Ground-state bootstrap of a Kerr oscillator with two-photon driving

A bosonic mode a has, with no cut-off on the number of quanta,
  H = a†²a² − 4a†a − 0.25(a†² + a²) − 0.25(a†²a + a†a²).
Bound its lowest eigenvalue E₀ on both sides.

Bounds, including derived ones, are rounded outwards (lower ones down, upper ones up). Widths and growth factors come from the printed numbers, and keep two significant digits.

Means are taken in a ground state, averaged over complex conjugation, so they are real. The equation of motion is
  [a, H] = 2a†a² − 0.5a†a − 0.25a² − 0.5a† − 4a
For y(m, n) = ⟨a†ᵐaⁿ⟩, stationarity is the recursion
  2(m − n) y(m + 1, n + 1) − 0.25(m − 2n) y(m + 1, n) − 0.25(2m − n) y(m, n + 1) + 0.5n y(m + 1, n − 1) + (m − n)(m + n − 5) y(m, n) − 0.5m y(m − 1, n + 1) + 0.25n(n − 1) y(m, n − 1) − 0.25m(m − 1) y(m − 1, n) + 0.25n(n − 1) y(m, n − 2) − 0.25m(m − 1) y(m − 2, n) = 0
Some of its first cases, as ⟨[O, H]⟩ = 0, are
  O = a: 2⟨a†a²⟩ − 0.25⟨a²⟩ − 0.5⟨a†a⟩ − 4.5⟨a⟩ = 0
  O = a²: 4⟨a†a³⟩ − 0.5⟨a³⟩ − ⟨a†a²⟩ − 6⟨a²⟩ − ⟨a†a⟩ − 0.5⟨a⟩ − 0.5 = 0
  O = a†a²: 2⟨a†²a³⟩ − 0.75⟨a†²a²⟩ + 0.5⟨a³⟩ − 3⟨a†a²⟩ − 0.5⟨a†a⟩ − 0.5⟨a⟩ = 0
  O = a³: 6⟨a†a⁴⟩ − 0.75⟨a⁴⟩ − 1.5⟨a†a³⟩ − 6⟨a³⟩ − 1.5⟨a†a²⟩ − 1.5⟨a²⟩ − 1.5⟨a⟩ = 0
No operator lowers the ground energy, so ⟨O†[H, O]⟩ ≥ 0:
  O = a: −2⟨a†²a²⟩ + 0.75⟨a†a²⟩ + 0.5⟨a²⟩ + 4⟨a†a⟩ ≥ 0
  O = a†: 2⟨a†²a²⟩ − 0.75⟨a†a²⟩ − 0.5⟨a²⟩ − ⟨a⟩ − 4 ≥ 0
  O = a†a: 0.25⟨a†a²⟩ + ⟨a²⟩ ≥ 0
  O = a²: −4⟨a†³a³⟩ + 1.5⟨a†²a³⟩ + ⟨a†a³⟩ + 6⟨a†²a²⟩ + 0.5⟨a†a²⟩ + 0.5⟨a²⟩ ≥ 0
  O = a†²: 4⟨a†³a³⟩ − 1.5⟨a†²a³⟩ − ⟨a†a³⟩ + 18⟨a†²a²⟩ − 7.5⟨a†a²⟩ − 2.5⟨a²⟩ − 6⟨a⟩ − 12 ≥ 0

For a short certificate, H equals −8.36 + v†Gv, where the positive pivots of G's Gaussian elimination show that it is a sum of squares:
  v = (a†a, a, a†, 1), G = [1, 0.3962, −0.6462, −2.797; 0.3962, 0.1719, −0.25, −1.144; −0.6462, −0.25, 0.4221, 1.7902; −2.797, −1.144, 1.7902, 7.9379], pivots ≈ 1.0, 0.015, 0.0021, 0.025
So E₀ ≥ −8.36.

By themselves, squares O†O with O above degree 2 add nothing, since their leading terms can't cancel. They count in the rows that impose both ⟨O†O⟩ ≥ 0 and ⟨O†[H, O]⟩ ≥ 0. The table has the least and greatest ⟨H⟩ that the constraints allow, for all O up to a degree, from exactly checked semidefinite duals. The width between them is relative to 1.22, the best upper bound's gain over the best coherent state, whose energy is about −7.109.

constraints | free moments | lower | upper | width | seconds
squares only | 8 | −8.3286 | none | — | 0.01
both, degree 2 | 7 | −8.3286 | −3.04 | 4.3 | 0.02
both, degree 3 | 10 | −8.3280 | −7.05 | 1.0 | 0.04
both, degree 4 | 13 | −8.32684092 | −8.291 | 0.029 | 0.06
both, degree 5 | 16 | −8.32684090 | −8.32684089 | 8.2×10⁻⁹ | 0.2

A trial state with 70 oscillator states gives E₀ ≤ −8.32684089. With constraints left out at degree 4, each bound's distance from the opposite end of the best interval, [−8.32684090, −8.32684089], grows by the factor in brackets:

restriction | lower | upper
O above degree 2 only annihilates | −8.3281 (×42000) | −3.32 (×140)
O above degree 2 has at most one creation operator | −8.32734 (×17000) | −5.98 (×65)
⟨O†[H, O]⟩ ≥ 0 only to degree 3, stationarity kept | −8.32684120 (×10) | −8.21 (×3.3)
⟨O†O⟩ only to degree 3 | −8.32707 (×7600) | −7.71 (×17)

With ⟨H⟩ at most the trial state's energy, the constraints bound other means, beside uncertified values.

mean of | certified at degree 4 | an optimum with squares only
a†a | [3.21513, 3.21514] | 3.21
a†²a² | [8.07945, 8.07947] | 8.07
a† + a | [3.33892, 3.33893] | 3.34
a†² + a² | [4.50036, 4.50037] | 4.48

The best coherent state, rounded to a = 1.7, gives E₀ ≤ −7.109. On the Fock states |1⟩, |2⟩, |3⟩, |4⟩, |5⟩,
  H = [−4, −0.25√2, −0.25√6, 0, 0; −0.25√2, −6, −0.5√3, −0.5√3, 0; −0.25√6, −0.5√3, −6, −1.5, −0.5√5; 0, −0.5√3, −1.5, −4, −√5; 0, 0, −0.5√5, −√5, 0],
and the vector (0.21, 0.72, 1, 0.69, 0.33) gives E₀ ≤ −8.14. The ratio ⟨a†²a²⟩/⟨a†a⟩² is in [0.7815, 0.7817], so the number distribution is narrower than Poisson's. The variance of a + a† is in [0.7821, 0.7823], below the vacuum's 1.